A copper complex with 19 nuclei, in a field

An electron spin 1/2 has H = 60 Sᶻ + Σ A S·I (model values, MHz) with 1 × ⁶³Cu (I = 3/2, A = 12), 8 × ¹H (I = 1/2, A = 6), 2 × ³¹P (I = 1/2, A = 4) and 8 × ¹⁴N (I = 1, A = 2). Bound the lowest energy E at M = Sᶻ + Σ Iᶻ = −11, 0 and 7.

Bounds are rounded outwards (lower ones down, upper ones up), and the pieces' minima and the coefficients in Hψ/ψ are rounded down. Gains and percentages come from the printed bounds.

A star of bonds has no sign problem, so by Perron–Frobenius each group's total spin K is maximal in the lowest state, K = (3/2, 4, 1, 8). Give each a piece A S·K + βSᶻ − μm, with m = Sᶻ + Kᶻ. These sum to H − μM if Σβ = 60 + 3μ, and then E ≥ μM + the sum of their minima. Their lower Breit–Rabi levels are −A/4 − μm − ½√(A²(K+½)² + 2Aβm + β²), or AK/2 ± β/2 − μm in the stretched states m = ±(K+½). With μ = 0, β = (33, 15, 10, 2) gives E ≥ −27.785 − 21.400 − 7.634 − 9.895 = −66.714 at every M.

Barta's bound is E ≥ min Hψ/ψ for any ψ > 0, with the off-diagonal elements made negative. View a group as 2K qubits with n up, and take ψ = Π zⁿ. To the diagonal energy, flip-flops add −Σ|A|z(2K − n)/2 with the electron up, and −Σ|A|n/(2z) with it down.

M = −11. The basis state Sᶻ = −1/2, Kᶻ = (3/2, −3, −1, −8) gives E ≤ −(60 + 12×3/2 − 6×3 − 4×1 − 2×8)/2 = −20. With μ = −3 the minima are:
  A = 12, β = 12, at m = 0: −3 − ½√(24² + 12²) ≥ −16.417
  A = 6, β = 20, at m = −7/2: −1.5 − 10.5 − ½√(27² − 840 + 20²) ≥ −20.500
  A = 4, β = 3, at m = −1/2: −1 − 1.5 − ½√(6² − 12 + 3²) ≥ −5.373
  A = 2, β = 16, at m = −15/2: −0.5 − 22.5 − ½√(17² − 480 + 16²) ≥ −27.032
So E ≥ −16.417 − 20.500 − 5.373 − 27.032 + 33 = −36.322. With z = (1.47, 0.477, 0.274, 0.121), Hψ/ψ is at least:
  electron up, Σn = 3: −41.94 + 14.82n₁ + 4.431n₂ + 2.548n₃ + 1.121n₄, least at (0, 0, 0, 3): −38.577
  electron down, Σn = 4: 1 − 10.082n₁ − 9.29n₂ − 9.3n₃ − 9.265n₄, least at (3, 0, 1, 0): −38.546
So E ≥ −38.577 by Barta. Diagonalizing 49 states certifies [−29.6530, −29.6529], with ⟨Kᶻ⟩ ≈ (0.08, −2.32, −0.82, −7.70).

M = 0. The basis state Sᶻ = −1/2, Kᶻ = (3/2, 4, 1, −6) gives E ≤ −(60 + 12×3/2 + 6×4 + 4×1 − 2×6)/2 = −47. With μ = −1.2 the minima are:
  A = 12, β = 12, at m = 1: −3 + 1.2 − ½√(24² + 288 + 12²) ≥ −17.675
  A = 6, β = 14, at m = 3/2: −1.5 + 1.8 − ½√(27² + 252 + 14²) ≥ −16.854
  A = 4, β = 5, at m = 1/2: −1 + 0.6 − ½√(6² + 20 + 5²) ≥ −4.900
  A = 2, β = 25.4, at m = −9/2: −0.5 − 5.4 − ½√(17² − 457.2 + 25.4²) ≥ −16.820
So E ≥ −17.675 − 16.854 − 4.900 − 16.820 = −56.249. With z = (1.8, 1.8, 1.8, 1.8), Hψ/ψ is at least:
  electron up, Σn = 14: −112.6 + 16.8n₁ + 8.4n₂ + 5.6n₃ + 2.8n₄, least at (0, 0, 0, 14): −73.4
  electron down, Σn = 15: 1 − 9.334n₁ − 4.667n₂ − 3.112n₃ − 1.556n₄, least at (3, 8, 2, 2): −73.674
So E ≥ −73.674 by Barta. Diagonalizing 216 states certifies [−50.392, −50.391], with ⟨Kᶻ⟩ ≈ (1.29, 3.15, 0.63, −4.64).

M = 7. The basis state Sᶻ = −1/2, Kᶻ = (3/2, 4, 1, 1) gives E ≤ −(60 + 12×3/2 + 6×4 + 4×1 + 2×1)/2 = −54. With μ = −0.8 the minima are:
  A = 12, β = 18.6, at m = 1: −3 + 0.8 − ½√(24² + 446.4 + 18.6²) ≥ −20.696
  A = 6, β = 9, at m = 7/2: −1.5 + 2.8 − ½√(27² + 378 + 9²) ≥ −15.934
  A = 4, β = 6, at m = 1/2: −1 + 0.4 − ½√(6² + 24 + 6²) ≥ −5.499
  A = 2, β = 24, at m = 1/2: −0.5 + 0.4 − ½√(17² + 48 + 24²) ≥ −15.208
So E ≥ −20.696 − 15.934 − 5.499 − 15.208 − 5.6 = −62.937. With z = (2.5, 3.5, 5.7, 12), Hψ/ψ is at least:
  electron up, Σn = 21: −344.8 + 21n₁ + 13.5n₂ + 13.4n₃ + 13n₄, least at (0, 3, 2, 16): −69.5
  electron down, Σn = 22: 1 − 8.4n₁ − 3.858n₂ − 2.351n₃ − 1.084n₄, least at (3, 8, 2, 9): −69.522
So E ≥ −69.522 by Barta. Diagonalizing 144 states certifies [−57.195, −57.194], with ⟨Kᶻ⟩ ≈ (1.39, 3.62, 0.86, 1.59).

Each bound's distance from the upper end of E's enclosure, relative to that end's gain below the basis state. The last two bounds optimize a log ψ that is quadratic in the n's:
M | gain | pieces | Barta | quadratic, lower | quadratic, upper
−11 | 9.6529 | 69% | 92% | −29.88 (2.4%) | −29.6492 (0.038%)
0 | 3.391 | 173% | 687% | −52.02 (48%) | −50.332 (1.7%)
7 | 3.194 | 180% | 386% | −58.57 (43%) | −57.160 (1.1%)